Building Bazley's bound for ¹Σ⁺, ³Σ⁺ and ³Π in NeBe¹²⁺ at R = 0.5 bohr

Two electrons move in the continuum around fixed nuclei: Ne and Be are a distance R apart, where R = 0.5. In atomic units Ĥ = h₁ + h₂ + 1/r₁₂, with h = −∇²/2 − 10/r_Ne − 4/r_Be. Energies omit the nuclear repulsion, 40/0.5 = 80. The point group is C∞v, of whose rotations about the z axis only multiples of 45° are used to sort the states. In each of the sectors ¹Σ⁺ (totally symmetric), ³Σ⁺ and ³Π (transforming like x), the levels are E₀ ≤ E₁ ≤ …, with each multiplet counted once. Which configurations carry the lower bound on E₀?

Bounds are rounded outwards (lower ones down, upper ones up). Gaps and percentages come from the printed numbers.

The states of h below −4.8 are counted by the eigenvalues above 1 of its Birman–Schwinger kernel. Expanding that in 1300 Sturmians, with a bound on the rest, shows that eigenvalue number 31 is at most 0.954, so there are only 30: 10×σ + 6×π + 3×δ + φ. Gaussian orbitals |i⟩ approximate those, and 6×σ + 3×π + δ more, marked °, allow for correlation. Bounds on their residuals prove h ≥ Σ eᵢ|i⟩⟨i| − 4.8(1 − P), where P projects on all 44. These are the main ones used below, with their radius about the centre of charge, their mean inverse distance from each kind of centre (which shows where they sit) and their e:

orbital | √⟨r²⟩ | ⟨1/r_Ne⟩ | ⟨1/r_Be⟩ | e
1σ | 0.220 | 9.97 | 2.04 | −58.080
2σ | 0.422 | 2.60 | 4.66 | −26.630
1π | 0.497 | 2.67 | 1.84 | −19.319
3σ | 0.640 | 2.66 | 1.29 | −17.446
4σ | 0.67 | 2.06 | 2.37 | −12.906
5σ | 0.97 | 1.32 | 1.68 | −11.114
2π | 0.80 | 1.54 | 1.64 | −11.103
3π | 1.1 | 1.29 | 1.03 | −9.292
6σ | 1.3 | 1.26 | 0.80 | −8.540
7σ | 1.4 | 1.04 | 1.17 | −6.906
5π | 1.6 | 0.86 | 0.90 | −6.185
9σ | 1.8 | 0.78 | 0.90 | −6.173
6π | 2.0 | 0.76 | 0.65 | −5.439
10σ | 2.2 | 0.74 | 0.53 | −5.076
11σ° | 1.1 | 1.79 | 1.98 | −3.421
7π° | 1.0 | 2.36 | 1.33 | −1.678
12σ° | 1.1 | 2.19 | 2.37 | −1.460
9π° | 0.38 | 6.19 | 2.15 | 14.208
16σ° | 0.33 | 15.08 | 2.04 | 40.323

Without repulsion a configuration has its bare energy, the sum of its e. A state with an electron outside P is only known to lie above −58.080 − 4.8 = −62.880, a ceiling on every bound from these orbitals. Bazley's projection restores part of the repulsion: by Cauchy–Schwarz, 1/r₁₂ is at least the operator that is (Q r₁₂ Q)⁻¹ on a set Q of configurations and 0 elsewhere, so that replacement lowers every level. A bound is set either by an eigenvalue of the matrix inside Q or by something left outside. Q starts from the lowest configuration. Each later step adds the lowest one outside if that holds the bound down, and otherwise the one that gains most at that step. The first few give a certificate: with their bare energies D on a diagonal and a rounded matrix M ≥ Q r₁₂ Q, completing squares in D + M⁻¹ − x leaves as many negative ones as there are eigenvalues below x. That is done with the exact M⁻¹ and shown rounded, without terms under 0.0005, and rounding M and x can leave it a little below the table's row for the same configurations. The conclusions use each table's last row, and not these short certificates.

¹Σ⁺ has 16·17/2 (σ⊗σ) + 9·10/2 (π⊗π) + 4·5/2 (δ⊗δ) + 1·2/2 (φ⊗φ) = 192 configurations. From above, 128 correlated Gaussians give −110.0811, which leaves 6.0789 to recover from bare (1σ)².

added to Q | its bare energy | bound set by | E₀ ≥ | recovered
(1σ)² | −58.080 − 58.080 = −116.160 | Q's matrix | −111.612 | 74.8%
1σ 3σ | −58.080 − 17.446 = −75.526 | Q's matrix | −111.508 | 76.5%
1σ 16σ° | −58.080 + 40.323 = −17.757 | Q's matrix | −111.392 | 78.4%
1σ 2σ | −58.080 − 26.630 = −84.710 | Q's matrix | −111.316 | 79.7%
1σ 12σ° | −58.080 − 1.460 = −59.540 | Q's matrix | −111.264 | 80.5%
1σ 6σ | −58.080 − 8.540 = −66.620 | Q's matrix | −111.209 | 81.4%
1σ 10σ | −58.080 − 5.076 = −63.156 | Q's matrix | −111.165 | 82.2%
all 192 |  | Q's matrix | −110.564 | 92.1%

For the first three, with x = −111.422:

rows of M | rows of M⁻¹, to four decimals | diagonal of D + M⁻¹ − x
0.221  −0.053  −0.033 | 4.7505  0.5083  0.6945 | 0.0125
−0.053  0.550  −0.040 | 0.5083  1.8935  0.3628 | 37.7895
−0.033  −0.040  0.255 | 0.6945  0.3628  4.0684 | 97.7334

The quadratic form is about 97.733(v₃ + 0.007v₁ + 0.004v₂)² + 37.788(v₂ + 0.013v₁)² + 0.0008v₁². Outside Q nothing is below 1σ 2σ at −84.710, so E₀ ≥ −111.422, against the table's −111.392.

³Σ⁺ has 16·15/2 (σ⊗σ) + 9·8/2 (π⊗π) + 4·3/2 (δ⊗δ) = 162 configurations. From above, 256 correlated Gaussians give −82.5051, which leaves 2.2049 to recover from bare 1σ 2σ.

added to Q | its bare energy | bound set by | E₀ ≥ | recovered
1σ 2σ | −58.080 − 26.630 = −84.710 | Q's matrix | −82.790 | 87.1%
1σ 4σ | −58.080 − 12.906 = −70.986 | Q's matrix | −82.755 | 88.7%
1σ 5σ | −58.080 − 11.114 = −69.194 | Q's matrix | −82.728 | 89.9%
2σ 3σ | −26.630 − 17.446 = −44.076 | Q's matrix | −82.716 | 90.4%
1σ 11σ° | −58.080 − 3.421 = −61.501 | Q's matrix | −82.704 | 91.0%
1σ 7σ | −58.080 − 6.906 = −64.986 | Q's matrix | −82.685 | 91.8%
1σ 9σ | −58.080 − 6.173 = −64.253 | Q's matrix | −82.675 | 92.3%
all 162 |  | Q's matrix | −82.551 | 97.9%

For the first three, with x = −82.734:

rows of M | rows of M⁻¹, to four decimals | diagonal of D + M⁻¹ − x
0.522  −0.084  −0.092 | 1.9828  0.2290  0.1718 | 0.0068
−0.084  0.680  0.063 | 0.2290  1.5059  −0.0755 | 13.2539
−0.092  0.063  0.978 | 0.1718  −0.0755  1.0435 | 14.5835

The quadratic form is about 14.584(v₃ + 0.012v₁ − 0.005v₂)² + 13.253(v₂ + 0.017v₁)² + 0.0008v₁². Outside Q nothing is below 1σ 3σ at −75.526, so E₀ ≥ −82.734, against the table's −82.728.

³Π has 16·9 (σ⊗π) + 9·4 (π⊗δ) + 4·1 (δ⊗φ) = 184 configurations. From above, 256 correlated Gaussians give −75.0585, which leaves 2.3405 to recover from bare 1σ 1π.

added to Q | its bare energy | bound set by | E₀ ≥ | recovered
1σ 1π | −58.080 − 19.319 = −77.399 | Q's matrix | −75.403 | 85.3%
1σ 3π | −58.080 − 9.292 = −67.372 | Q's matrix | −75.343 | 87.8%
1σ 7π° | −58.080 − 1.678 = −59.758 | Q's matrix | −75.321 | 88.8%
1σ 6π | −58.080 − 5.439 = −63.519 | Q's matrix | −75.289 | 90.2%
1σ 2π | −58.080 − 11.103 = −69.183 | Q's matrix | −75.264 | 91.2%
1σ 9π° | −58.080 + 14.208 = −43.872 | Q's matrix | −75.240 | 92.2%
1σ 5π | −58.080 − 6.185 = −64.265 | Q's matrix | −75.221 | 93.1%
all 184 |  | Q's matrix | −75.097 | 98.4%

For the first three, with x = −75.326:

rows of M | rows of M⁻¹, to four decimals | diagonal of D + M⁻¹ − x
0.502  −0.130  −0.054 | 2.0845  0.2822  0.1802 | 0.0115
−0.130  1.042  −0.128 | 0.2822  1.0165  0.1762 | 8.9705
−0.054  −0.128  0.825 | 0.1802  0.1762  1.2513 | 16.8193

The quadratic form is about 16.819(v₃ + 0.011v₁ + 0.010v₂)² + 8.969(v₂ + 0.031v₁)² + 0.0008v₁². Outside Q nothing is below 1σ 2π at −69.183, so E₀ ≥ −75.326, against the table's −75.321.

Taking out of the full Q every configuration with an orbital of one symmetry lowers the bounds by:

orbitals | ¹Σ⁺ | ³Σ⁺ | ³Π
σ | 5.596 (to bare (1σ)²) | 2.159 (to bare 1σ 2σ) | 2.302 (to bare 1σ 1π)
π | 0.163 | 0.019 | 2.302 (to bare 1σ 1π)
δ | 0.002 | under 0.001 | 0.024
φ | under 0.001 | unused | under 0.001

The full bounds took 13 s. In the vector that attains each (uncertified), the slack comes from the projected repulsion and from replacing h by e. Those two parts reach from the unrounded bound up to that vector's own true energy, and so need not add up to the gap to the Gaussians' upper bound. That gap is also given relative to the ionization energy (the ion's ground energy, from a separate trial function, less this level's upper bound: −58.073 + 110.081 = 52.008 for ¹Σ⁺, −58.073 + 82.505 = 24.432 for ³Σ⁺, −58.073 + 75.058 = 16.985 for ³Π).

sector | leading weights | true − projected repulsion | ⟨h₁ + h₂⟩ − bare | gap
¹Σ⁺ | (1σ)² 0.998, 1σ 2σ 0.00057, 1σ 3σ 0.00054 | 5.9819 − 5.5019 = 0.4800 | 0.0207 | 0.4829 (0.93%)
³Σ⁺ | 1σ 2σ 0.998, 1σ 4σ 0.00066, 1σ 5σ 0.00038 | 2.1465 − 2.1309 = 0.0156 | 0.0321 | 0.0459 (0.19%)
³Π | 1σ 1π 0.995, 1σ 3π 0.0022, 1σ 2π 0.0012 | 2.2760 − 2.2472 = 0.0288 | 0.0130 | 0.0385 (0.23%)